Casimir inequalities for a spin-(1, ½, 1) Heisenberg strip with three sites, one triangle and seven squares per cell

Each cell n ∈ ℤ has spins aₙ, bₙ and cₙ of lengths 1, ½ and 1 (ħ = 1), and

H = Σₙ [aₙ·bₙ + bₙ·cₙ + aₙ·cₙ + aₙ·aₙ₊₁ + cₙ·cₙ₊₁ + bₙ·bₙ₊₁ + cₙ·aₙ₊₂].

Bound the ground-state energy per cell, e, in exact rationals by adding angular momenta.

Bounds and percentage ranges are rounded outwards (lower ends down, upper ends up), but a fraction's decimal after ≈ is rounded to the nearest. The gap and percentages come from the printed bounds.

Averaged over n, let x = ⟨aₙ·bₙ + bₙ·cₙ⟩/2, y = ⟨aₙ·cₙ⟩, z = ⟨aₙ·aₙ₊₁ + cₙ·cₙ₊₁⟩/2, u = ⟨bₙ·bₙ₊₁⟩ and v = ⟨cₙ·aₙ₊₂⟩, so that e = 2x + y + 2z + u + v. A block here is two groups of spins, with one coupling inside each and one between them. The pairs in a group of total length A add up to [A(A + 1) − Σs(s + 1)]/2, and groups of lengths A ≥ B have a scalar product in [−B(A + 1), AB]. A block's lowest level, averaged over its images under the lattice's symmetries, is a linear inequality on the means, and a linear program combines these.

Single bonds give x ≥ −1, y ≥ −2, z ≥ −2, u ≥ −3/4 and v ≥ −2, so e ≥ −2 − 2 − 4 − 3/4 − 2 = −43/4 = −10.75.

Blocks of three spins:
- (a₁ + b₁ + c₁)² ≥ 3/4 (spin ½ or more) puts its three pairs' sum at or above (3/4 − 2×2 − 3/4)/2, so 2x + y ≥ −2 (the last optimum had −4).
- a₂·(a₁ + a₃) ≥ −1×(2 + 1), so z ≥ −3/2 (was −2).
- a₃·(c₁ + a₂) ≥ −1×(2 + 1), so z + v ≥ −3 (was −4).
- b₂·(b₁ + b₃) ≥ −½×(1 + 1), so u ≥ −1/2 (was −3/4).
Then e = (2x + y) + z + (z + v) + u ≥ −2 − 3/2 − 3 − 1/2 = −7. An optimal point is x = −1/2, y = −1, z = −3/2, u = −1/2, v = −3/2.

Blocks of four spins:
- a₃·(c₁ + a₂ + a₄) ≥ −1×(3 + 1), so 2z + v ≥ −4 (was −9/2).
Then e = (2x + y) + (2z + v) + u ≥ −2 − 4 − 1/2 = −13/2 = −6.5. An optimal point is x = −1/2, y = −1, z = −1, u = −1/2, v = −2. Such blocks of five or six gain nothing in x, y, z, u and v alone.

Bring in the uncoupled p = ⟨cₙ·aₙ₊₁⟩ and q = ⟨bₙ·aₙ₊₁ + cₙ·bₙ₊₁⟩/2, which must cancel in the end:
- (c₁ + a₂ + b₂ + c₂ + a₃)² ≥ 3/4 (spin ½ or more) puts its ten pairs' sum at or above (3/4 − 4×2 − 3/4)/2, so 2x + y + 2z + v + 2p + 2q ≥ −4.
- With a₁ + b₁ and c₁ + a₂ of lengths (½, 0), (½, 1), (½, 2), (3/2, 0), (3/2, 1) or (3/2, 2), 4 (a₁ + b₁)·(c₁ + a₂) + 8 a₁·b₁ + c₁·a₂ is at least −10, −13, −13, 2, −7 or −13, so 12x + 4y + 4z + p + 4q ≥ −13.
- With c₁ + b₂ of length ½ or 3/2, 3 (c₁ + b₂)·(b₁ + c₂ + a₃) + 7 c₁·b₂ is at least −21/4 − 7 = −49/4 or −63/4 + 7/2 = −49/4, so 6x + 3z + 3u + 3v + 10q ≥ −49/4.
- With b₁ + b₂ of length 0 or 1, (b₁ + b₂)·(c₁ + a₂) + 3 b₁·b₂ is at least 0 − 9/4 = −9/4 or −3 + 3/4 = −9/4, so 2x + 3u + 2q ≥ −9/4.
- With b₁ + c₁ of length ½ or 3/2, −3 a₂·(b₁ + c₁) + 2 b₁·c₁ is at least −3/2 − 2 = −7/2 or −9/2 + 1 = −7/2, so 2x − 3p − 3q ≥ −7/2.
- With c₂ + a₃ of length 0, 1 or 2, 2 (c₂ + a₃)·(c₁ + a₂ + c₃ + a₄) + 5 c₂·a₃ is at least 0 − 10 = −10, −10 − 5 = −15 or −20 + 5 = −15, so 4y + 8z + 4v + 5p ≥ −15.
Then e = (7/255)(2x + y + 2z + v + 2p + 2q) + (1/34)(12x + 4y + 4z + p + 4q) + (2/51)(6x + 3z + 3u + 3v + 10q) + (5/17)(2x + 3u + 2q) + (98/255)(2x − 3p − 3q) + (109/510)(4y + 8z + 4v + 5p) ≥ −28/255 − 13/34 − 49/102 − 45/68 − 343/255 − 109/34 = −2103/340 ≈ −6.1853. An optimal point is x = −38/85, y = −43/51, z = −326/255, u = −457/1020, v = −368/255, p = 223/255, q = −1/170.

Bring in the uncoupled r = ⟨aₙ·bₙ₊₁ + bₙ·cₙ₊₁⟩/2 and t = ⟨bₙ·aₙ₊₂ + cₙ·bₙ₊₂⟩/2, which must cancel in the end:
- With b₁ + c₁ + a₂ + c₂ + a₃ of length ½, 3/2, 5/2, 7/2 or 9/2, 3 b₂·(b₁ + c₁ + a₂ + c₂ + a₃) + b₁·c₁ + b₁·a₂ + b₁·c₂ + b₁·a₃ + c₁·a₂ + c₁·c₂ + c₁·a₃ + a₂·c₂ + a₂·a₃ + c₂·a₃ is at least −25/4, −25/4, −21/4, −13/4 or −1/4, so 7x + y + 2z + 3u + v + 2p + 7q + r + t ≥ −25/4.
- With b₁ + b₂ + c₂ of length 0, 1 or 2, −2 a₃·(b₁ + b₂ + c₂) + b₁·b₂ + b₁·c₂ + b₂·c₂ is at least 0 − 7/4 = −7/4, −2 − 3/4 = −11/4 or −4 + 5/4 = −11/4, so x + u − 2p − 2q + r − 2t ≥ −11/4.
- With b₁ + b₂ of length 0 or 1, −a₃·(b₁ + b₂) + b₁·b₂ is at least 0 − 3/4 = −3/4 or −1 + 1/4 = −3/4, so u − q − t ≥ −3/4.
- With b₁ + a₃ of length ½ or 3/2, −3 c₂·(b₁ + a₃) + 2 b₁·a₃ is at least −3/2 − 2 = −7/2 or −9/2 + 1 = −7/2, so −3p − 3r + 2t ≥ −7/2.
Then e = (143/775)(7x + y + 2z + 3u + v + 2p + 7q + r + t) + (73/775)(x + u − 2p − 2q + r − 2t) + (238/775)(2x − 3p − 3q) + (158/775)(4y + 8z + 4v + 5p) + (132/775)u + (141/775)(u − q − t) + (72/775)(−3p − 3r + 2t) ≥ −143/124 − 803/3100 − 833/775 − 474/155 − 66/775 − 423/3100 − 252/775 = −3777/620 ≈ −6.0919. An optimal point is x = −221/620, y = −109/124, z = −793/620, u = −1/2, v = −447/310, p = 28/31, q = 4/155, r = 64/155, t = 139/620.

All two-group blocks of up to six among nine consecutive spins (ordered a₁, b₁, c₁, a₂, …), with 16 unknowns, give e ≥ −5.7119 from 12 inequalities, a separate certificate that is not printed. The uncoupled p, q, r and t were picked with hindsight, by trying subsets of the means in this program's certificate.

From above, take products of blocks in which two groups at full length are coupled to their least total spin. The projection theorem gives the moments, and a bond between blocks has their product. Periods of 1, 2 and 3 cells were searched.
- Single spins, repeated every two cells: point a₁, b₂, c₂ up and b₁, c₁, a₂ down. Then x = (−2×1/2 + 2×1/2)/4 = 0, y = −1, z = −1, u = −1/4 and v = −1, so e ≤ −17/4 = −4.25.
- Pairs, repeated every two cells: couple b₁ with b₂ to a singlet, so that ⟨b₁·b₂⟩ = −3/4; point a₁, c₂ up and c₁, a₂ down. Then x = 0, y = −1, z = −1, u = (−3/4 + 0)/2 = −3/8 and v = −1, so e ≤ −35/8 = −4.375.
- Up to four spins: nothing lower was found.

Numerically, weighted clusters of 9 spins certify e ≥ −5.625 (0.3 s for the best cluster tried), and a matrix-product state of bond dimension 32 certifies e ≤ −5.304 (2 s). The gap between the rational bounds −5.7119 (from all two-group blocks) and −35/8 is 1.34, about 25% of |e| ≈ 5.304. By the numerical bounds, the rational lower bound's own error is 6 to 31% of that gap.

The matrix-product state has x = −0.1212, y = −1.1153, z = −1.1790, u = −0.4143, v = −1.1741, p = 0.9677, q = 0.0397, r = 0.1023 and t = 0.0201 (uncertified). Its excess over −3777/620, which includes its own error, is the sum of each inequality's slack times its multiplier:

inequality | slack | multiplier | product
7x + y + 2z + 3u + v + 2p + 7q + r + t ≥ −25/4 | 1.8470 | 143/775 | 0.3408
x + u − 2p − 2q + r − 2t ≥ −11/4 | 0.2618 | 73/775 | 0.0247
2x − 3p − 3q ≥ −7/2 | 0.2354 | 238/775 | 0.0723
4y + 8z + 4v + 5p ≥ −15 | 1.2489 | 158/775 | 0.2546
u ≥ −1/2 | 0.0857 | 132/775 | 0.0146
u − q − t ≥ −3/4 | 0.2759 | 141/775 | 0.0502
−3p − 3r + 2t ≥ −7/2 | 0.3302 | 72/775 | 0.0307

These products, from the rounded means, add up to 0.7879.

With coupling J on the v bonds, e = 2x + y + 2z + u + Jv. Leaving out the uncoupled pairs, the inequalities above give:

J | optimal x, y, z, u, v | e ≥
0 to 1 | −1/2, −1, −3/2, −1/2, −1 | −11/2 − J
1 to 4 | −1/2, −1, −1, −1/2, −2 | −9/2 − 2J